Two bosons on a ring with a barrier

Two bosons (ħ = m = 1) move in the continuum on a ring of circumference 6, with −3 ≤ x ≤ 3, in the potential v(x) = 0.2χ[−0.25, 0.25], where χ is 1 on its interval and 0 elsewhere. They have the softened dipolar repulsion w(r) = 2/(r² + 1)^(3/2) along the chord r = (6/π)|sin(πΔx/6)|. E is the lowest level without flux. What does a flux Φ of half a quantum do?

Bounds, including those on w and one-particle levels, are rounded outwards (lower ones down, upper ones up). Gaps come from the printed numbers.

The lowest one-particle levels are:
Φ | orbital | free wavenumber | energy to first order in v | certified at least
0 | 1 | 0 | 0 + 0.017 | 0.015
0 | 2, 3 | ±(1/3)π | 0.548 + 0.017 ± 0.016 | 0.549, 0.580
½ | 1, 2 | ±(1/6)π | 0.137 + 0.017 ± 0.016 | 0.137, 0.168
Dropping w gives E ≥ 2 × 0.015 = 0.030, and w ≥ w(6/π) ≥ 0.199 raises that to 0.229.

A preliminary trial state gives E ≤ 0.55. Bazley's inequality w ≥ P[P(w + c)⁻¹P]⁻¹P − c holds for any projection P and shift c > 0. If P keeps the orbital products with energy under the cutoff 0.55 + c, all others stay at or above 0.55, and a finite matrix gives the bound. For the orbitals (1,1) alone, ⟨w⟩ ≈ 0.704 would become 1/0.9973 − 0.5 ≈ 0.503 at c = 0.5. The cutoff 1.05 keeps (1,1), (1,2) and (1,3), where 1/(w + 0.5) ≈ [[0.997, 0, −0.028], [0, 0.742, 0], [−0.028, 0, 0.751]]. From unrounded entries and orbital energies, H becomes [[0.534, 0, 0.038], [0, 1.413, 0], [0.038, 0, 1.428]], which gives 0.532. The final trial state's main configurations in the first eight orbitals have these uncertified weights.
orbitals | energy | in that matrix's lowest state | in the final trial state
(1,1) | 2 × 0.015 = 0.030 | 0.9982 | 0.8876
(2,2) | 2 × 0.549 = 1.098 | left out | 0.0598
(3,3) | 2 × 0.580 = 1.160 | left out | 0.0505
(1,3) | 0.015 + 0.580 = 0.595 | 0.0018 | 0.0018
all others | – | under 0.0005 | 0.0003

Rayleigh–Ritz gives upper bounds, and gaps are relative to w's effect, 0.517.
c | cutoff | states | lower | upper | gap | time
0.5 | 1.05 | 3 | 0.53 | 0.74 | 41% | 70 ms
3 | 3.55 | 12 | 0.5463 | 0.5480 | 0.33% | 70 ms
10 | 10.55 | 34 | 0.5467426 | 0.5467497 | 0.0014% | 80 ms
At the fixed cutoff 3.55, c = 0.15 gives 0.54081, c = 1.5 gives 0.54532, c = 3 gives 0.54637 and c = 3.3 gives only the omitted states' 3.55 − 3.3 = 0.25. Altogether 0.5467426 ≤ E ≤ 0.5467497.

The same method encloses the other state.
state | bound without w | main orbitals and weight | lower | upper | minus E
lowest level at Φ = ½ | 0.274 | (1,1), 49% | 0.8066179 | 0.8066245 | [0.2598682, 0.2598819]
The flux raises the ground state by between 0.2598682 and 0.2598819.

Other repulsions give:
w | ground state at Φ = 0 | at Φ = ½ | shift
0.2/(r² + 1)^(3/2) | [0.09859, 0.09860] | [0.35526, 0.35527] | [0.25666, 0.25668]
0.5/(r² + 1)^(3/2) | [0.19159, 0.19160] | [0.45421, 0.45422] | [0.26261, 0.26263]
1/(r² + 1)^(3/2) | [0.32683, 0.32684] | [0.58977, 0.58978] | [0.26293, 0.26295]
3/(r² + 1)^(3/2) | [0.72846, 0.72847] | [0.98608, 0.98609] | [0.25761, 0.25763]